Critical couplings of the well e^(−√r) in two dimensions, from Birman–Schwinger traces

In the continuum in two dimensions, H = −∇² − g v(r) (ħ = 1, mass ½), with v(r) = e^(−√r). Bound states with |m| = 1 appear at couplings g₁ < g₂ < …. Bound the first two from the sums Tₙ = Σⱼ gⱼ⁻ⁿ, then repeat for |m| = 2 and for |m| = 3.

Bounds are rounded outwards (lower ones down, upper ones up). Percentages come from the printed numbers.

At zero energy the radial function is r f, with f″ + 3f′/r = −g v f and f(0) = 1. It decays when the Jost function D(g) = f(∞) vanishes. Expanding f = Σ(−g)ⁿfₙ gives f₀ = 1 and fₙ₊₁(r) = ∫₀^r s v(s) [1 − (s/r)²] fₙ(s) ds/2, and these nested integrals were enclosed with piecewise Taylor polynomials in 0.3 s. With D = Σ(−g)ⁿdₙ:

d₁ = ∫ r v dr/2 = 6
d₂ ≈ 13.53821, d₃ ≈ 16.19934, d₄ ≈ 12.02266, d₅ ≈ 6.072137, d₆ ≈ 2.220552

Decimals are shown rounded, and later steps use unrounded values. D is the determinant Π(1 − g/gⱼ) of a positive kernel, so T₁ = d₁, T₂ = d₁T₁ − 2d₂, and so on by Newton's identities:

T₂ ≈ 36.00000 − 27.07642 ≈ 8.923580
T₃ ≈ 53.54148 − 81.22926 + 48.59801 ≈ 20.91023
T₄ ≈ 125.4614 − 120.8093 + 97.19602 − 48.09065 ≈ 53.75747
T₅ ≈ 142.2385, T₆ ≈ 380.2073

Positivity means Tₙ^(−1/n) < g₁ < Tₙ₋₁/Tₙ. By Bonferroni's inequalities, the first zero of D cut off at order n is a lower bound for odd n and an upper one for even n. A validated node count gives 0.371779 < g₁ < 0.371780, and brackets give each printed bound's relative error, from the middle of that interval.

n | Tₙ^(−1/n) | Tₙ₋₁/Tₙ | zero at order n
1 | 0.166 (55%) | none | 0.166 (55%)
2 | 0.334 (10%) | 0.673 (81%) | none
3 | 0.3629 (2.4%) | 0.427 (15%) | 0.291 (22%)
4 | 0.3693 (0.67%) | 0.389 (4.6%) | none
5 | 0.37101 (0.21%) | 0.3780 (1.7%) | 0.3649 (1.9%)
6 | 0.37153 (0.067%) | 0.3742 (0.65%) | 0.37263 (0.23%)

Four traces also define a 2×2 Ritz problem, (T₁ − gT₂)(T₃ − gT₄) = (T₂ − gT₃)², or g² − 3.201004g + 1.079109 = 0. Its roots G₁ ≈ 0.382923 and G₂ ≈ 2.8181 give g₁ ≤ 0.383, 1.5 times closer than T₃/T₄, and g₂ ≤ 2.82. Taking G₂⁻⁴ ≈ 0.0159 out of T₄ raises that trace's bound from 0.369309 to g₁ ≥ 0.369336, which removes 1.1% of its error. Taking G₁⁻² ≈ 6.8199 out of T₂ gives g₂ ≥ 0.689, which is 26% below the node count's g₂ ≈ 0.93634.

For |m| = 2, the kernel is [1 − (s/r)⁴]/4:
d₁ = ∫ r v dr/4 = 3
d₂ ≈ 3.902323, d₃ ≈ 2.974271, d₄ ≈ 1.512014
T₂ ≈ 9.000000 − 7.804646 ≈ 1.195354
T₃ ≈ 3.58606095 − 11.70696952 + 8.92281270 ≈ 0.8019041
T₄ ≈ 2.405712 − 4.664656 + 8.922813 − 6.048057 ≈ 0.6158120
Then g² − 9.551359g + 10.49658 = 0, so 1.128 ≤ g₁ ≤ 1.27 and, from T₃, 1.47 ≤ g₂ ≤ 8.29.

For |m| = 3, the kernel is [1 − (s/r)⁶]/6:
d₁ = ∫ r v dr/6 = 2
d₂ ≈ 1.820134, d₃ ≈ 1.010580, d₄ ≈ 0.3871305
T₂ ≈ 4.0000000 − 3.6402684 ≈ 0.3597316
T₃ ≈ 0.7194633 − 3.6402684 + 3.0317405 ≈ 0.1109354
T₄ ≈ 0.221870861 − 0.654759850 + 2.021160345 − 1.548522186 ≈ 0.03974917
Then g² − 19.87155g + 46.40919 = 0, so 2.23 ≤ g₁ ≤ 2.71 and, from T₄, 2.62 ≤ g₂ ≤ 17.2.

In these two cases node counts give g₁ ≈ 1.1645 and 2.3825, and g₂ ≈ 2.0291 and 3.5479, so g₂/g₁ goes from 2.52 to 1.74 and 1.49. Bargmann's 1/T₁ now falls short of g₁ by 71% and 79%, and T₂^(−1/2) by 21% and 30%. These intervals don't order the second |m| = 1 level and the first |m| = 3 level, which the node count puts at g ≈ 0.93634 and 2.3825.